Casimir inequalities for the spin-(1, ½, ½) Heisenberg chain with pendant triangles

Each cell n ∈ ℤ has spins aₙ, bₙ and cₙ of lengths 1, ½ and ½ (ħ = 1), and

H = Σₙ [4 (aₙ·aₙ₊₁ + bₙ·cₙ) + 3 (aₙ·bₙ + aₙ·cₙ)].

Bound the ground-state energy per cell, e, in exact rationals by adding angular momenta.

Bounds are rounded outwards (lower ones down, upper ones up), but a fraction's decimal after ≈ is rounded to the nearest. The gap and percentages come from the printed bounds, and the one after “at most” is rounded up.

Averaged over n, let x = ⟨aₙ·aₙ₊₁⟩, y = ⟨aₙ·bₙ + aₙ·cₙ⟩/2 and z = ⟨bₙ·cₙ⟩, so that e = 4x + 6y + 4z. A block here is two groups of spins, with one coupling inside each and one between them. The pairs in a group of total length A add up to [A(A + 1) − Σs(s + 1)]/2, and groups of lengths A ≥ B have a scalar product in [−B(A + 1), AB]. A block's lowest level, averaged over its images under the lattice's symmetries, is a linear inequality on the means, and a linear program combines these.

Single bonds give x ≥ −2, y ≥ −1 and z ≥ −3/4, so e ≥ −8 − 6 − 3 = −17.

Blocks of three spins:
- a₂·(a₁ + a₃) ≥ −1×(2 + 1), so x ≥ −3/2 (the last optimum had −2).
- With b₁ + c₁ of length 0 or 1, a₁·(b₁ + c₁) + 2 b₁·c₁ is at least 0 − 3/2 = −3/2 or −2 + 1/2 = −3/2, so y + z ≥ −3/4 (was −7/4).
Then e = 4x + 2y + 4(y + z) ≥ −6 − 2 − 3 = −11. An optimal point is x = −3/2, y = −1, z = 1/4.

Blocks of four spins:
- a₂·(a₁ + b₂ + a₃) ≥ −1×(5/2 + 1), so 2x + y ≥ −7/2 (was −4).
Then e = 2(2x + y) + 4(y + z) ≥ −7 − 3 = −10. An optimal point is x = −4/3, y = −5/6, z = 1/12. Such blocks of five or six gain nothing in x, y and z alone.

Bring in the uncoupled p = ⟨aₙ·bₙ₊₁ + aₙ·cₙ₊₁ + bₙ·aₙ₊₁ + cₙ·aₙ₊₁⟩/4, which must cancel in the end:
- With a₂ + b₂ + c₂ of length 0, 1 or 2, (a₁ + a₃)·(a₂ + b₂ + c₂) + 3 (a₂·b₂ + a₂·c₂ + b₂·c₂) is at least 0 − 21/4 = −21/4, −3 − 9/4 = −21/4 or −6 + 15/4 = −9/4, so 2x + 6y + 3z + 4p ≥ −21/4.
- With a₂ + b₂ of length ½ or 3/2, 3 (a₂ + b₂)·(a₁ + c₂ + a₃) + 7 a₂·b₂ is at least −21/4 − 7 = −49/4 or −63/4 + 7/2 = −49/4, so 6x + 10y + 3z + 6p ≥ −49/4.
- With b₁ + c₁ of length 0 or 1, −a₂·(b₁ + c₁) + b₁·c₁ is at least 0 − 3/4 = −3/4 or −1 + 1/4 = −3/4, so z − 2p ≥ −3/4.
Then e = (6/7)x + (2/7)(2x + 6y + 3z + 4p) + (3/7)(6x + 10y + 3z + 6p) + (13/7)(z − 2p) ≥ −9/7 − 3/2 − 21/4 − 39/28 = −66/7 ≈ −9.4286. An optimal point is x = −3/2, y = −5/14, z = −9/28, p = 3/14.

Bring in the uncoupled q = ⟨aₙ·aₙ₊₂⟩, which must cancel in the end:
- With a₁ + b₂ + c₂ + a₃ of length 0, 1, 2 or 3, 3 a₂·(a₁ + b₂ + c₂ + a₃) + a₁·b₂ + a₁·c₂ + a₁·a₃ + b₂·c₂ + b₂·a₃ + c₂·a₃ is at least 0 − 11/4 = −11/4, −6 − 7/4 = −31/4, −9 + 1/4 = −35/4 or −12 + 13/4 = −35/4, so 6x + 6y + z + 4p + q ≥ −35/4.
- a₁·a₃ ≤ 1×1, so q ≤ 1.
Then e = (2/3)(6x + 6y + z + 4p + q) + 2(y + z) + (4/3)(z − 2p) − (2/3)q ≥ −35/6 − 3/2 − 1 − 2/3 = −9. An optimal point is x = −1, y = −1, z = 1/4, p = 1/2, q = 1.

All two-group blocks of up to six among seven consecutive spins (ordered a₁, b₁, c₁, a₂, …), with 10 unknowns, stay at −9. The uncoupled p and q were picked with hindsight, by trying subsets of the means in this program's certificate.

From above, take products of blocks in which two groups at full length are coupled to their least total spin. The projection theorem gives the moments, and a bond between blocks has their product. Periods of 1, 2 and 3 cells were searched.
- Single spins, repeated every two cells: point a₁, b₂, c₂ up and b₁, c₁, a₂ down. Then x = −1, y = −1/2 and z = 1/4, so e ≤ −6.
- Pairs, repeated every two cells: couple b₁ with c₁ to a singlet, so that ⟨b₁·c₁⟩ = −3/4; likewise b₂ with c₂; point a₁ up and a₂ down. Then x = −1, y = 0 and z = −3/4, so e ≤ −7.
- Up to five spins, repeated every three cells: couple a₁ + a₃ (spin 2) with b₁ + c₁ + a₂ (spin 2) to a singlet, so that, for example, ⟨a₁·b₁⟩ = −3/4 and ⟨a₁·a₂⟩ = −3/2; couple b₂ with c₂ to a singlet, so that ⟨b₂·c₂⟩ = −3/4; likewise b₃ with c₃. Then x = (−2×3/2 + 0)/3 = −1, y = (−2×3/4 + 4×0)/6 = −1/4 and z = (1/4 − 2×3/4)/3 = −5/12, so e ≤ −43/6 ≈ −7.1667.

Numerically, locally translation-invariant density matrices on 9 spins certify e ≥ −9.00001 (0.5 s for the best cluster tried), and a matrix-product state of bond dimension 32 certifies e ≤ −8.605 (1 s). The gap between the rational bounds −9 and −43/6 is 1.83, about 21% of |e| ≈ 8.605. By the numerical bounds, the rational lower bound's own error is at most 22% of that gap.

The matrix-product state has x = −1.401, y = 0.000, z = −0.750, p = 0.000 and q = 0.750 (uncertified). Its excess over −9, which includes its own error, is the sum of each inequality's slack times its multiplier:

inequality | slack | multiplier | product
6x + 6y + z + 4p + q ≥ −35/4 | 0.344 | 2/3 | 0.229
y + z ≥ −3/4 | 0.000 | 2 | 0.000
z − 2p ≥ −3/4 | 0.000 | 4/3 | 0.000
q ≤ 1 | 0.250 | 2/3 | 0.167

These products, from the rounded means, add up to 0.396.

With coupling J on the x and z bonds, e = Jx + 6y + Jz. Keep to coupled pairs. Other blocks then matter too:
- a₁·(b₁ + c₁ + a₂) ≥ −1×(2 + 1), so x + 2y ≥ −3.
- a₂·(a₁ + b₂ + c₂ + a₃) ≥ −1×(3 + 1), so x + y ≥ −2.

J | optimal x, y, z | e ≥
0 to 3 | −1, −1, 1/4 | −6 − (3/4)J
3 to 6 | −3/2, −1/2, −1/4 | −3 − (7/4)J
6 to 12 | −3/2, 0, −3/4 | −(9/4)J